Overlapping pair projectors on a graph of six sites and nine bonds

Each site has d states, and Pᵢⱼ projects two sites on the pair state (i,j) = Σₖ|kk⟩/√d. Enclose the lowest eigenvalue E₀ of
  (a) H = −P₁₂ − 3P₁₃ − 4P₂₃ − P₂₄ − 3P₃₄ − P₃₅ − P₃₆ − P₄₅ − P₄₆, with d = 3
  (b) H = −4P₁₂ − 4P₁₃ − 3P₂₃ − 4P₂₄ − 3P₃₄ − 4P₃₅ − 4P₃₆ − 3P₄₅ − 3P₄₆, with d = 3

Bounds, including intermediate ones, are rounded outwards (lower ones down, upper ones up). Percentages come from the rounded numbers as printed.

(a) Giving each term its own lowest eigenvalue, E₀ ≥ −16. Two projectors that share a site obey PP′P = P/d², so their ranges overlap by 1/d. Divide each bond's coupling into weights w for its two ends. Around one site, Σ wP is then at most the top eigenvalue of the Gram matrix with diagonal w and other entries √(ww′)/d. That matrix is diagonal plus rank one, so a number λ, no less than any w, is at least that eigenvalue if Σ w/(dλ − (d − 1)w) ≤ 1. Split −H into the left sides of
  P₁₂ + P₂₃ + (1/2)P₂₄ ≤ 1.46, as 1/2.38 + 1/2.38 + 0.5/3.38 ≤ 0.9883
  3P₁₃ + 3P₂₃ + 2P₃₄ + P₃₅ + P₃₆ ≤ 5.01, as 3/9.03 + 3/9.03 + 2/11.03 + 1/13.03 + 1/13.03 ≤ 0.9993
  (1/2)P₂₄ + P₃₄ + P₄₅ + P₄₆ ≤ 1.8, as 0.5/4.4 + 1/3.4 + 1/3.4 + 1/3.4 ≤ 0.9960
So E₀ ≥ −8.27.

For an upper bound, take 2a + b + c with a = (1,5)(2,3)(4,6), b = (1,3)(2,5)(4,6), c = (1,5)(2,6)(3,4). Two such products, drawn together, form loops, and overlap by d^(loops − pairs). Pᵢⱼ multiplies that by 1 if i and j are an odd number of steps apart on a loop, by 1/d if an even number, and by 1/d² if on different loops. So
  ⟨a|H|a⟩ = −(5 + 11/9) = −56/9
  ⟨a|b⟩ = 1/3, ⟨a|H|b⟩ = −(1/3)(8 + 2/3 + 6/9) = −28/9
  ⟨a|c⟩ = 1/3, ⟨a|H|c⟩ = −(1/3)(8 + 2/3 + 6/9) = −28/9
  ⟨b|H|b⟩ = −(4 + 12/9) = −16/3
  ⟨b|c⟩ = 1/9, ⟨b|H|c⟩ = −(1/9)(12 + 4/3) = −40/27
  ⟨c|H|c⟩ = −(3 + 13/9) = −40/9
and ⟨H⟩ = [4·(−56/9) + 4·(−28/9) + 4·(−28/9) − 16/3 + 2·(−40/27) − 40/9]/[4 + 4·(1/3) + 4·(1/3) + 1 + 2·(1/9) + 1] = −211/30 ≤ −7.0333.

Hence −8.27 ≤ E₀ ≤ −7.0333, a gap of 24% of the trial energy's depth below the spectrum's mean (at −16/9). Numerically (uncertified) E₀ ≈ −7.9092, so the upper bound has 71% of the slack.

(b) Term by term, E₀ ≥ −32. Split −H into the left sides of
  (1/2)P₁₂ + (1/2)P₁₃ ≤ 2/3, as 0.5/1 + 0.5/1 = 1
  (7/2)P₁₂ + (3/2)P₂₃ + 2P₂₄ ≤ 4.24, as 3.5/5.72 + 1.5/9.72 + 2/8.72 ≤ 0.9956
  (7/2)P₁₃ + (3/2)P₂₃ + (3/2)P₃₄ + 4P₃₅ + 4P₃₆ ≤ 7.15, as 3.5/14.45 + 1.5/18.45 + 1.5/18.45 + 4/13.45 + 4/13.45 ≤ 0.9997
  2P₂₄ + (3/2)P₃₄ + 3P₄₅ + 3P₄₆ ≤ 4.92, as 2/10.76 + 1.5/11.76 + 3/8.76 + 3/8.76 ≤ 0.9984
So E₀ ≥ −5093/300 ≥ −16.9767.

For an upper bound, take 2a + 2b + c with a = (1,2)(3,5)(4,6), b = (1,2)(3,6)(4,5), c = (1,3)(2,4)(5,6). So
  ⟨a|H|a⟩ = −(11 + 21/9) = −40/3
  ⟨a|b⟩ = 1/3, ⟨a|H|b⟩ = −(1/3)(18 + 3/3 + 11/9) = −182/27
  ⟨a|c⟩ = 1/9, ⟨a|H|c⟩ = −(1/9)(22 + 10/3) = −76/27
  ⟨b|H|b⟩ = −(11 + 21/9) = −40/3
  ⟨b|c⟩ = 1/9, ⟨b|H|c⟩ = −(1/9)(22 + 10/3) = −76/27
  ⟨c|H|c⟩ = −(8 + 24/9) = −32/3
and ⟨H⟩ = [4·(−40/3) + 8·(−182/27) + 4·(−76/27) + 4·(−40/3) + 4·(−76/27) − 32/3]/[4 + 8·(1/3) + 4·(1/9) + 4 + 4·(1/9) + 1] = −1744/113 ≤ −15.4336.

Hence −16.9767 ≤ E₀ ≤ −15.4336, a gap of 13% of the trial energy's depth below the spectrum's mean (at −32/9). Numerically E₀ ≈ −16.4078, so the upper bound has 63% of the slack.